One electron on the bare nuclei of C₂H₃NO₃ (SMILES CC(=O)[N+](=O)[O-])

The 9 nuclei of C₂H₃NO₃ are fixed by this idealized Z-matrix, in bohr and degrees:
C1
C2 C1 2.85
O3 C2 2.35 C1 120
N4 C2 2.8 C1 112 O3 180
O5 N4 2.35 C2 118 C1 0
O6 N4 2.35 C2 116 C1 180
H7 C1 2.05 C2 110 O3 120
H8 C1 2.05 C2 109 O3 0
H9 C1 2.05 C2 110 O3 −120
One nonrelativistic electron in ℝ³ has H = −½Δ − Σ Zᵢ/rᵢ in atomic units. We enclose the deepest levels of this ion, C₂H₃NO₃⁴⁵⁺.

Bounds are rounded outwards (lower ones down, upper ones up). Percentages come from the printed numbers.

Near a nucleus Z, the other 8 attract by Φ + U₁ + U₂ + …, where the multipole Uₗ has the angular mean square (Mₗrˡ)²/(2l+1), so M₁ is the field. Its 1s level should be near e = −Z²/2 − Φ. Distances are shown rounded, but all sums use them unrounded.
C1: Φ = 6/2.85 + 8/4.51 + 7/4.68 + 8/5.003 + 8/6.83 + 3×1/2.05 ≈ 9.608, so e ≈ −27.608. The fields, 0.74 from C2, 0.39 from O3, 0.32 from O5, 0.32 from N4 and 4 more, combine to M₁ = 1.47; M₂ = 0.269 and M₃ = 0.200.
C2: Φ = 6/2.85 + 8/2.35 + 7/2.8 + 8/4.42 + 8/4.37 + 2×1/4.04 + 1/4.02 ≈ 12.392, so e ≈ −30.392. The fields, 1.4 from O3, 0.89 from N4, 0.74 from C1, 0.42 from O6 and 4 more, combine to M₁ = 0.503; M₂ = 0.786 and M₃ = 0.378.
O3: Φ = 6/4.51 + 6/2.35 + 7/4.63 + 8/6.64 + 8/5.28 + 2×1/5.84 + 1/4.69 ≈ 8.670, so e ≈ −40.670. The fields, 1.1 from C2, 0.33 from N4, 0.29 from C1, 0.29 from O6 and 4 more, combine to M₁ = 2.04; M₂ = 0.580 and M₃ = 0.206.
N4: Φ = 6/4.68 + 6/2.8 + 8/4.63 + 2×8/2.35 + 2×1/5.16 + 1/6.44 ≈ 12.502, so e ≈ −37.002. The fields, 1.4 from O5, 1.4 from O6, 0.77 from C2, 0.37 from O3 and 4 more, combine to M₁ = 0.098; M₂ = 0.890 and M₃ = 0.492.
O5: Φ = 6/5.003 + 6/4.42 + 8/6.64 + 7/2.35 + 8/4.19 + 2×1/4.91 + 1/7.03 ≈ 9.201, so e ≈ −41.201. The fields, 1.3 from N4, 0.46 from O6, 0.31 from C2, 0.24 from C1 and 4 more, combine to M₁ = 2.23; M₂ = 0.655 and M₃ = 0.242.
O6: Φ = 6/6.83 + 6/4.37 + 8/5.28 + 7/2.35 + 8/4.19 + 2×1/7.36 + 1/8.36 ≈ 9.045, so e ≈ −41.045. The fields, 1.3 from N4, 0.46 from O5, 0.31 from C2, 0.29 from O3 and 4 more, combine to M₁ = 2.26; M₂ = 0.669 and M₃ = 0.242.

Cutting space into disjoint balls and their exterior, with Neumann conditions, lowers every level. For a nucleus alone in a ball of radius d, the slopes of hydrogen's regular s and p solutions at Zd give floors, in units of Z²: O (d = 0.7) has its first two levels above −0.503×64 and −0.181×64; N (d = 0.8) has its first two levels above −0.503×49 and −0.181×49; C (d = 0.9) has its first two levels above −0.504×36 and −0.183×36; H (d = 0.6) has no level under −2.557. In N4's ball the others attract by at most Σ Z/(distance − 0.8) ≈ 6/3.88 + 6/2 + 8/3.83 + 2×8/1.55 + 2×1/4.36 + 1/5.64, which rounds up to 17.6. The exterior's potential is harmonic, so it is lowest on some ball's surface. For each ball, here are that attraction, the floors under its first two levels, and the floor under the potential on its surface.
ball | others | first | second | surface
C1 | 13.1 | −31.3 | −19.7 | −19.8
C2 | 17.9 | −36.1 | −24.5 | −24.6
O3 | 10.8 | −43.0 | −22.4 | −22.3
N4 | 17.6 | −42.3 | −26.5 | −26.4
O5 | 11.6 | −43.8 | −23.2 | −23.1
O6 | 11.4 | −43.6 | −23.0 | −22.9
H7 (the worst H) | 12.8 | −15.4 | – | −14.5
So at most 6 levels lie under ρ = −26.5, set by N4's second level, and the ground energy is at least −43.8, against −1058 for the united atom.

With that count, Temple's lower bound lies about σ²/(−26.5 − e) under the energy of a trial function with variance σ². A plain 1s has σ² ≈ M₁²/Z² + 9M₂²/2Z⁴ + 45M₃²/Z⁶. The factor 1 + Σ Uₗ(1/(lZ²) + r/((l+1)Z)), over l ≤ L, cancels those multipoles and gains about 9M₁²/4Z⁴ + 15M₂²/2Z⁶ + 525M₃²/8Z⁸.
C1: σ² ≈ 1.47²/36 + 0.269²/288 + 0.200²/1037 ≈ 0.060, and with every remainder bounded it is at most 0.061, costing 0.061/1.11 = 0.055. Polarizing gains 0.0038 + 1.2×10⁻⁵ + 1.6×10⁻⁶, and leaves σ² ≤ 0.00067, 0.00020, 0.00015 for L = 1, 2, 3.
C2: σ² ≈ 0.503²/36 + 0.786²/288 + 0.378²/1037 ≈ 0.0093, and with every remainder bounded it is at most 0.0095, costing 0.0095/3.89 = 0.0024. Polarizing gains 0.00044 + 9.9×10⁻⁵ + 5.6×10⁻⁶, and leaves σ² ≤ 0.0025, 0.00019, 2.4×10⁻⁵ for L = 1, 2, 3.
O3: σ² ≈ 2.04²/64 + 0.580²/910 + 0.206²/5825 ≈ 0.065, and with every remainder bounded it is at most 0.066, costing 0.066/14.2 = 0.0046. Polarizing gains 0.0023 + 9.6×10⁻⁶ + 1.7×10⁻⁷, and leaves σ² ≤ 0.00058, 5.4×10⁻⁵, 4.3×10⁻⁵ for L = 1, 2, 3.
N4: σ² ≈ 0.098²/49 + 0.890²/534 + 0.492²/2614 ≈ 0.0018, and with every remainder bounded it is at most 0.0019, costing 0.0019/10.5 = 0.00018. Polarizing gains 9.0×10⁻⁶ + 5.0×10⁻⁵ + 2.8×10⁻⁶, and leaves σ² ≤ 0.0017, 0.00011, 5.7×10⁻⁶ for L = 1, 2, 3.
O5: σ² ≈ 2.23²/64 + 0.655²/910 + 0.242²/5825 ≈ 0.078, and with every remainder bounded it is at most 0.079, costing 0.079/14.7 = 0.0054. Polarizing gains 0.0027 + 1.2×10⁻⁵ + 2.3×10⁻⁷, and leaves σ² ≤ 0.00075, 7.6×10⁻⁵, 6.0×10⁻⁵ for L = 1, 2, 3.
O6: σ² ≈ 2.26²/64 + 0.669²/910 + 0.242²/5825 ≈ 0.080, and with every remainder bounded it is at most 0.081, costing 0.081/14.5 = 0.0056. Polarizing gains 0.0028 + 1.3×10⁻⁵ + 2.3×10⁻⁷, and leaves σ² ≤ 0.00079, 7.9×10⁻⁵, 6.3×10⁻⁵ for L = 1, 2, 3.

Lehmann's method treats the 6 functions together: if (H−λ)(H−ρ) is negative on the span of m of them, m levels lie between λ and ρ. Terms between sites are bounded by Cauchy–Schwarz. This and Ritz's upper bounds take 0.7 s of interval arithmetic. The table has each level's enclosure without polarization, its widths before rounding as L grows, and the best enclosure.
level | near | L=0 | widths at L=1, 2, 3 | best | width/Φ
1 | O5 | [−41.2059, −41.2005] | 5×10⁻⁵, 5×10⁻⁶, 4×10⁻⁶ | [−41.203297, −41.203293] | 4×10⁻⁵%
2 | O6 | [−41.0508, −41.0452] | 5×10⁻⁵, 5×10⁻⁶, 4×10⁻⁶ | [−41.048049, −41.048044] | 6×10⁻⁵%
3 | O3 | [−40.6742, −40.6695] | 4×10⁻⁵, 3×10⁻⁶, 3×10⁻⁶ | [−40.671860, −40.671856] | 5×10⁻⁵%
4 | N4 | [−37.00231, −37.00213] | 0.0002, 1×10⁻⁵, 6×10⁻⁷ | [−37.0021985, −37.0021978] | 6×10⁻⁶%
5 | C2 | [−30.3948, −30.3923] | 0.0006, 5×10⁻⁵, 6×10⁻⁶ | [−30.392880, −30.392872] | 6×10⁻⁵%
6 | C1 | [−27.663, −27.607] | 0.0006, 0.0002, 0.0001 | [−27.6117, −27.6115] | 0.002%

The O levels spread over at least 0.531, from O5 up to O3. The C levels spread over at least 2.78, from C2 up to C1. To more digits C1's e is in [−27.6077740, −27.6077739], so level 6 lies between 0.00372 and 0.00393 below it. The balls' −43.8 was 6.3% too low.